Delsarte–Yudin bounds for 63 particles on the sphere S² with the dome-shaped repulsion max(0, 1 − (r/0.8)²)²

N = 63 classical particles lie on the unit sphere in ℝ³, and r is the chord between two. The energy E sums max(0, 1 − (r/0.8)²)² over all 1953 pairs, and E₀ is its minimum. Particles may coincide.

Bounds are rounded outwards (lower ones down, upper ones up). Gaps and the slack on the trial come from the printed bounds.

Write max(0, 1 − (r/0.8)²)² as f(t), with t = x·y = 1 − r²/2. The zonal polynomials of S² are P₁ = t, P₂ = (3t² − 1)/2, P₃ = (5t³ − 3t)/2, P₄ = (35t⁴ − 30t² + 3)/8, P₅ = (63t⁵ − 70t³ + 15t)/8, … By the addition theorem, each structure factor S_k = 1 + (2/63) Σ_pairs P_k(t) is a sum of squares. For h = Σ c_k P_k,
E = 1984.5 c₀ − 31.5 h(1) + Σ_pairs (f − h) + 31.5 Σ_(k≥1) c_k S_k,
so E₀ ≥ 1984.5 c₀ − 31.5 h(1) if h ≤ f and c₁, c₂, … ≥ 0. Numerically f = 0.0533 + 0.147 P₁ + 0.207 P₂ + 0.221 P₃ + 0.193 P₄ + 0.137 P₅ + 0.0729 P₆ + 0.0181 P₇ − 0.0156 P₈ − 0.0264 P₉ − 0.0201 P₁₀ + … The negative P₈ term rules out h = f.

Linear programs find h, and interval arithmetic proves h ≤ f. The dual optimum (uncertified) gives a particle w partners at each contact point t, and its first negative S_k shows the least degree worth trying next. Up to degree 4 nothing beats h = 0 noticeably.
degree | t (w) with w ≥ 0.01 | f(t) | lower bound | next S_k ≤ −0.002 (k ≤ 30) | seconds
5 | −0.779 (17.2), −0.019 (27.5), 0.743 (17.4) | 0, 0, 0.039 | 20.9 | S₆ = −18 | 0.08
7 | −0.886 (9.1), −0.446 (17.7), 0.168 (19.6), 0.721 (14), 1 (1.5) | 0, 0, 0, 0.016, 1 | 54.96 | S₈ = −0.053 | 0.09
9 | −0.886 (9.1), −0.446 (17.7), 0.167 (19.6), 0.72 (14.1), 1 (1.5) | 0, 0, 0, 0.016, 1 | 54.96 | S₁₁ = −6.2 | 0.09
12 | −0.896 (8.2), −0.504 (15), −0.16 (6.1), 0.194 (17.2), 0.72 (13.9), 1 (1.5) | 0, 0, 0, 0, 0.016, 1 | 55.60 | S₁₃ = −4.7 | 0.08
30 | −0.91 (6.9), …, 0.126 (1.9), 0.259 (9.2), 0.718 (13.9), 1 (1.6) | 0, …, 0, 0, 0.014, 1 | 56.14 | – | 0.2

The best of 300 descents puts the particles on 24 sites, to within r = 0.02: 15 sites holding 3 and 9 sites holding 2. Between sites t runs from −0.974 to 0.773. Its S_k start 0.0084, 0.074, 0.013, 0.13, 0.084, 0.14, 0.41, 6.1, 12, 2.1. Its verified energy gives 56.14 ≤ E₀ ≤ 60.65. Random positions average 104.16, so the correlation energy (the amount that the upper bound saves) is 43.51. Relative to the correlation energy, the gap is 91% at degree 5, 13% at 7, 13% at 9, 12% at 12 and 10% at 30.

A short certificate is exactly
h = 0.04349 + 0.1277 P₁ + 0.1895 P₂ + 0.2137 P₃ + 0.1916 P₄ + 0.1377 P₅ + 0.0724 P₆ + 0.0239 P₇,
with h ≤ f proved on 20 subintervals. It has h(1) = 0.99999 against f(1) = 1, so E₀ ≥ 54.80. Its slack on the trial is 5.85. From unrounded values, the S_k supply 39.6% of that, including S₂ (7.5%), S₄ (13.2%), S₅ (6.3%), S₆ (5.3%) and S₇ (5.3%). The table shares out the rest, assigning the trial's pairs to the nearest local minimum of f − h.
t | P₁, P₂, P₃, P₄, P₅, P₆, P₇ | f | h | pairs | share of slack
−0.886 | −0.886, 0.677, −0.41, 0.127, 0.125, −0.309, 0.401 | 0 | −0.00003 | 294 | 4.9%
−0.447 | −0.447, −0.2, 0.447, −0.2, −0.197, 0.328, −0.103 | 0 | −0.00010 | 532 | 6.8%
0.167 | 0.167, −0.458, −0.239, 0.274, 0.273, −0.144, −0.279 | 0 | −0.00007 | 628 | 21.8%
0.721 | 0.721, 0.28, −0.144, −0.392, −0.393, −0.193, 0.079 | 0.01642 | 0.01630 | 445 | 26.9%
1 | 1, 1, 1, 1, 1, 1, 1 | 1.00000 | 0.99999 | 54 | under 0.1%

The same h gives E₀ ≥ 0.021745N² − 0.499995N for every N.
N | lower | trial's sites × occupancy | upper
61 | 50.41 | 13×3 + 11×2 | 56.29
62 | 52.58 | 14×3 + 10×2 | 58.52
63 | 54.80 | 15×3 + 9×2 | 60.65
64 | 57.06 | 16×3 + 8×2 | 62.91
65 | 59.37 | 17×3 + 7×2 | 65.30

Must particles come close? If all pairs have r ≥ r₀, h ≤ f is only needed there, and degree 30 gives E ≥ 56.38 for r₀ = 0.05, E ≥ 58.16 for r₀ = 0.1 and E ≥ 63.97 for r₀ = 0.2. The last exceeds the upper bound, so every ground state has a pair with r < 0.2.